Umbrella motion of trichloroamine

Let x measure the pyramidal distortion at N in trichloroamine (SMILES ClN(Cl)Cl), as mass-weighted distance from planarity along a relaxed path, in units of 2.5 √u Å. In cm⁻¹, on the whole line,

H = −2.7 d²/dx² + V, V = −13911x² + 6940x⁴.

V was fitted to MP2/def2-TZVPP energies for |x| ≤ 1.2 (rms error 300 cm⁻¹); the rounded numbers define H. Bound the lowest even and odd levels, E₀ and E₁, and their difference δ. All claims are about this model, not about experiment.

Bounds, including derived ones and any figure marked "at most", are rounded outwards (lower ones down, upper ones up). Ratios and the percentage come from the printed numbers.

V has minima of −6971.0 at x = ±1.001, with harmonic quantum 548.2. A tangent to V as a function of x² is an oscillator that lies under it:

V ≈ −6971.7 + 0.6464x² + 6940(x² − 1.00228)².

Dropping the last term gives E₀ ≥ −6971, from −6971.7 + √(2.7·0.6464). That falls short of the best upper bound below by 100% of the zero-point energy, 272.7. The tangent at x² = 1.0027 gives E₁ ≥ −6965, from −6977.5 + 3√(2.7·6.476).

Bazley and Fox keep part of what was dropped: R² ≥ RPR for any projector P. For that take

V = −13602.4 + 5521x² + 6940(x² − 1.4)².

Its oscillator has states |n⟩ at −13602.4 + 122.093(2n + 1), and R = x² − 1.4 has ⟨n|R|n⟩ = 0.01106(2n + 1) − 1.4 and ⟨n + 2|R|n⟩ = 0.01106√((n + 1)(n + 2)). The rest of V is 6940R². With P on the first N states of a given parity, only finitely many levels move. For N = 1, R|0⟩ = −1.389|0⟩ + 0.01564|2⟩, so the even block is

[−92, −151; −151, −12990],

with lowest eigenvalue at least −12992; the first unmoved even level is −12500. The smaller of the two bounds E₀, and is still below the tangent bound. Upper ends in the table are Ritz values in the same N + 1 states.

The width, and δ, are taken from the bounds on E₀ and E₁ before rounding.

N | E₀ | width of E₀ | δ | time
1 | [−12992, −602] | 12000 | ≤ 13000 | 10 ms
13 | [−7225, −6597] | 630 | ≤ 590 | 30 ms
26 | [−6698.317695, −6698.317693] | 6.9×10⁻⁷ | ≤ 7.0×10⁻⁷ | 40 ms
39 | [−6698.317695, −6698.317694] | 1.7×10⁻¹⁴ | ≤ 1.5×10⁻¹⁴ | 70 ms
52 | [−6698.317695, −6698.317694] | 9.4×10⁻²³ | ≤ 9.0×10⁻²³ | 100 ms
65 | [−6698.317695, −6698.317694] | 3.0×10⁻³⁰ | [4.30181×10⁻²⁶, 4.30235×10⁻²⁶] | 200 ms
78 | [−6698.317695, −6698.317694] | 2.0×10⁻³⁴ | [4.30209×10⁻²⁶, 4.30210×10⁻²⁶] | 200 ms

The two brackets separate at N = 65. At N = 13 the lower bound on E₀ is off by at most 530 and the upper one by at most 110. The last row also gives E₂ in [−6158.4501, −6158.4500] and E₃ in [−6158.4501, −6158.4500]. Since E₀ < V(0) = 0, the ground state of trichloroamine dips at planarity; the higher eigenvalues of the last row's matrices show that exactly 30 levels lie below the barrier. The splitting is 1.2897×10⁻¹⁵ to 1.2898×10⁻¹⁵ Hz. The semiclassical estimate 548.2·exp(−63.619)/√(eπ) = 4.40×10⁻²⁶, with the barrier integral at the harmonic level, is 1.02 times δ.

With the same V and other masses, and R chosen afresh for each:

change | kinetic coefficient | N | E₀ | δ | lower end/4.30209×10⁻²⁶
half the mass | 5.4 | 45 | [−6586.17, −6586.16] | [2.1561×10⁻¹⁷, 2.1563×10⁻¹⁷] | 5.01×10⁸
a quarter of the mass | 10.8 | 40 | [−6428.39, −6428.38] | [3.2030×10⁻¹¹, 3.2031×10⁻¹¹] | 7.45×10¹⁴

Gaps and ratios use the printed bounds unless stated. Intermediate decimals and uncertified values are each rounded from full precision. The final bounds are the row N = 78, and the worked block is the row N = 1.